Checking a proposed bound for the Majorana–Hubbard model on an open ladder of four rungs

The γᵢ are Hermitian, with γᵢγⱼ + γⱼγᵢ = 2δᵢⱼ, and act on 16 states, of both fermion parities. A string is a Hermitian product such as iγ₁γ₂, and squares to 1. A bound on the lowest eigenvalue E₀ is claimed by adding the numbered lines. Is the proof sound, and is the claim true?
  (a) H = −iγ₁γ₂ + iγ₁γ₃ + iγ₂γ₄ − iγ₃γ₄ − iγ₃γ₅ − iγ₄γ₆ − iγ₅γ₆ + iγ₅γ₇ + iγ₆γ₈ − iγ₇γ₈ + 3γ₁γ₂γ₃γ₄ + 3γ₃γ₄γ₅γ₆ + 3γ₅γ₆γ₇γ₈
    (1) iγ₁γ₃ + iγ₂γ₄ + 3γ₁γ₂γ₃γ₄ ≥ −3, as the strings commute, and their product keeps the three terms from all being negative
    (2) −iγ₃γ₅ − iγ₄γ₆ + 3γ₃γ₄γ₅γ₆ ≥ −3, as one term is frustrated
    (3) −iγ₃γ₄ ≥ −1
    (4) −iγ₅γ₆ + iγ₅γ₇ ≥ −√2, as these anticommute
    (5) iγ₆γ₈ − iγ₇γ₈ ≥ −√2, as these anticommute
    (6) 3γ₅γ₆γ₇γ₈ ≥ −3
    Claim: E₀ ≥ −10 − 2√2
  (b) H = −2iγ₁γ₂ + 3iγ₁γ₃ + 3iγ₂γ₄ − 2iγ₃γ₄ − 2iγ₃γ₅ − 2iγ₄γ₆ − 2iγ₅γ₆ + 3iγ₅γ₇ + 3iγ₆γ₈ − 2iγ₇γ₈ − γ₁γ₂γ₃γ₄ + 3γ₃γ₄γ₅γ₆ − γ₅γ₆γ₇γ₈
    (1) −2iγ₃γ₅ − 2iγ₄γ₆ + 3γ₃γ₄γ₅γ₆ ≥ −3, as one term is frustrated
    (2) −2iγ₅γ₆ − 2iγ₇γ₈ − γ₅γ₆γ₇γ₈ ≥ −3, as one term is frustrated
    (3) −2iγ₁γ₂ + 3iγ₁γ₃ + 3iγ₂γ₄ ≥ −√22, as these anticommute
    (4) −2iγ₃γ₄ ≥ −2
    (5) −γ₁γ₂γ₃γ₄ ≥ −1
    (6) 3iγ₅γ₇ ≥ −3
    (7) 3iγ₆γ₈ ≥ −3
    Claim: E₀ ≥ −15 − √22

Proved bounds are rounded outwards (lower ones down, upper ones up). Percentages come from the rounded numbers as printed.

(a) Line by line:
(1) (iγ₁γ₃)(iγ₂γ₄) = γ₁γ₂γ₃γ₄, so when the first two terms are negative the third is positive. The cheapest term to give up leaves −3.
(2) (−iγ₃γ₅)(−iγ₄γ₆) = γ₃γ₄γ₅γ₆, so when the first two terms are negative the third is positive. The cheapest term to give up leaves −3.
(3) (−iγ₃γ₄)² = 1, so the minimum is −1.
(4) (−iγ₅γ₆ + iγ₅γ₇)² = 2, so the minimum is −√2.
(5) (iγ₆γ₈ − iγ₇γ₈)² = 2, so the minimum is −√2.
(6) (3γ₅γ₆γ₇γ₈)² = 9, so the minimum is −3.
The left sides add up to H − (−iγ₁γ₂), not to H. With the missing term bounded by its size, the argument proves only E₀ ≥ −3 − 3 − 1 − √2 − √2 − 3 − 1 = −11 − 2√2 ≥ −13.8285, against the claimed −10 − 2√2 ≈ −12.8284.

For an upper bound, take the state with iγ₁γ₂ = iγ₃γ₄ = iγ₅γ₆ = iγ₇γ₈ = 1. Only products of the fixed strings have nonzero means, so ⟨iγ₁γ₃⟩ = ⟨iγ₂γ₄⟩ = ⟨iγ₃γ₅⟩ = ⟨iγ₄γ₆⟩ = ⟨iγ₅γ₇⟩ = ⟨iγ₆γ₈⟩ = 0, ⟨γ₁γ₂γ₃γ₄⟩ = ⟨γ₃γ₄γ₅γ₆⟩ = ⟨γ₅γ₆γ₇γ₈⟩ = −1. This gives ⟨H⟩ = −1 − 1 − 1 − 1 + 3·(−1) + 3·(−1) + 3·(−1) = −13. That is below the claimed bound, so the claim is false.

Hence −13.8285 ≤ E₀ ≤ −13, a gap of 6.4% of the trial energy's depth below the spectrum's mean (at 0). Numerically (uncertified) E₀ ≈ −13.0000, so the lower bound has all of the slack.

(b) Line by line:
(1) (−iγ₃γ₅)(−iγ₄γ₆) = γ₃γ₄γ₅γ₆, so when the first two terms are negative the third is positive. The cheapest term to give up leaves −3.
(2) (−iγ₅γ₆)(−iγ₇γ₈) = −γ₅γ₆γ₇γ₈, so when the first two terms are negative the third is positive. The cheapest term to give up leaves −3.
(3) iγ₁γ₃ and iγ₂γ₄ commute, and leave the cross term 2(3iγ₁γ₃)(3iγ₂γ₄) = 18γ₁γ₂γ₃γ₄. The square is 22 + 18γ₁γ₂γ₃γ₄, so the minimum is −2√10, not −√22.
(4) (−2iγ₃γ₄)² = 4, so the minimum is −2.
(5) (−γ₁γ₂γ₃γ₄)² = 1, so the minimum is −1.
(6) (3iγ₅γ₇)² = 9, so the minimum is −3.
(7) (3iγ₆γ₈)² = 9, so the minimum is −3.
The left sides add up to H. With line (3) corrected, the argument proves only E₀ ≥ −3 − 3 − 2√10 − 2 − 1 − 3 − 3 = −15 − 2√10 ≥ −21.3246, against the claimed −15 − √22 ≈ −19.6904.

For an upper bound, start from the state with iγ₁γ₃ = iγ₂γ₄ = iγ₅γ₇ = iγ₆γ₈ = −1. With c = cos θ and s = sin θ, U = exp(iθG/2) has U†PU = cP + i·sPG if P anticommutes with G. Apply U in turn for
  G = γ₃γ₄γ₆γ₇, c₁ = 24/25, s₁ = −7/25
  G = iγ₃γ₇, c₂ = 40/41, s₂ = −9/41
Only products of the fixed strings have nonzero means in the starting state, so ⟨iγ₁γ₂⟩ = ⟨iγ₃γ₄⟩ = ⟨iγ₄γ₆⟩ = ⟨iγ₅γ₆⟩ = ⟨iγ₇γ₈⟩ = 0, ⟨iγ₁γ₃⟩ = ⟨iγ₅γ₇⟩ = −c₁c₂ = −192/205, ⟨iγ₂γ₄⟩ = ⟨iγ₆γ₈⟩ = −c₁ = −24/25, ⟨iγ₃γ₅⟩ = −c₁s₂ = 216/1025, ⟨γ₁γ₂γ₃γ₄⟩ = ⟨γ₅γ₆γ₇γ₈⟩ = c₂ = 40/41, ⟨γ₃γ₄γ₅γ₆⟩ = s₁c₂ = −56/205. This gives ⟨H⟩ = 3·(−192/205) + 3·(−24/25) − 2·(216/1025) + 3·(−192/205) + 3·(−24/25) − 40/41 + 3·(−56/205) − 40/41 ≤ −14.5717. That does not contradict the claim.

On any set of mutually anticommuting strings P, Σ⟨P⟩² ≤ 1, because the operator Σ⟨P⟩P has the mean Σ⟨P⟩² and squares to that same number. These inequalities can be added with weights. The weighted sets
  1 × {iγ₁γ₂, iγ₁γ₃}
  4 × {iγ₁γ₂, iγ₂γ₄}
  3 × {iγ₁γ₃, iγ₃γ₄, iγ₃γ₅}
  2 × {iγ₃γ₅, γ₁γ₂γ₃γ₄}
  4 × {iγ₂γ₄, iγ₃γ₄, iγ₄γ₆}
  4 × {iγ₁γ₃, γ₃γ₄γ₅γ₆}
  4 × {iγ₃γ₅, iγ₅γ₆, iγ₅γ₇}
  4 × {iγ₅γ₇, γ₃γ₄γ₅γ₆}
  3 × {iγ₄γ₆, iγ₅γ₆, iγ₆γ₈}
  5 × {iγ₆γ₈, iγ₇γ₈}
  2 × {iγ₄γ₆, γ₅γ₆γ₇γ₈}
add up to 5⟨iγ₁γ₂⟩² + 8⟨iγ₁γ₃⟩² + 8⟨iγ₂γ₄⟩² + 7⟨iγ₃γ₄⟩² + 9⟨iγ₃γ₅⟩² + 9⟨iγ₄γ₆⟩² + 7⟨iγ₅γ₆⟩² + 8⟨iγ₅γ₇⟩² + 8⟨iγ₆γ₈⟩² + 5⟨iγ₇γ₈⟩² + 2⟨γ₁γ₂γ₃γ₄⟩² + 8⟨γ₃γ₄γ₅γ₆⟩² + 2⟨γ₅γ₆γ₇γ₈⟩² ≤ 36. By Cauchy–Schwarz, with each squared coupling divided by its coefficient in that sum,
  ⟨H⟩² ≤ 36·(4/5 + 9/8 + 9/8 + 4/7 + 4/9 + 4/9 + 4/7 + 9/8 + 9/8 + 4/5 + 1/2 + 9/8 + 1/2) = 25847/70,
so E₀ ≥ −19.2157. The claim is true, though its proof was not sound.

Hence −19.2157 ≤ E₀ ≤ −14.5717, a gap of 32% of the trial energy's depth below the spectrum's mean (at 0). Numerically E₀ ≈ −14.6835, so the lower bound has 98% of the slack.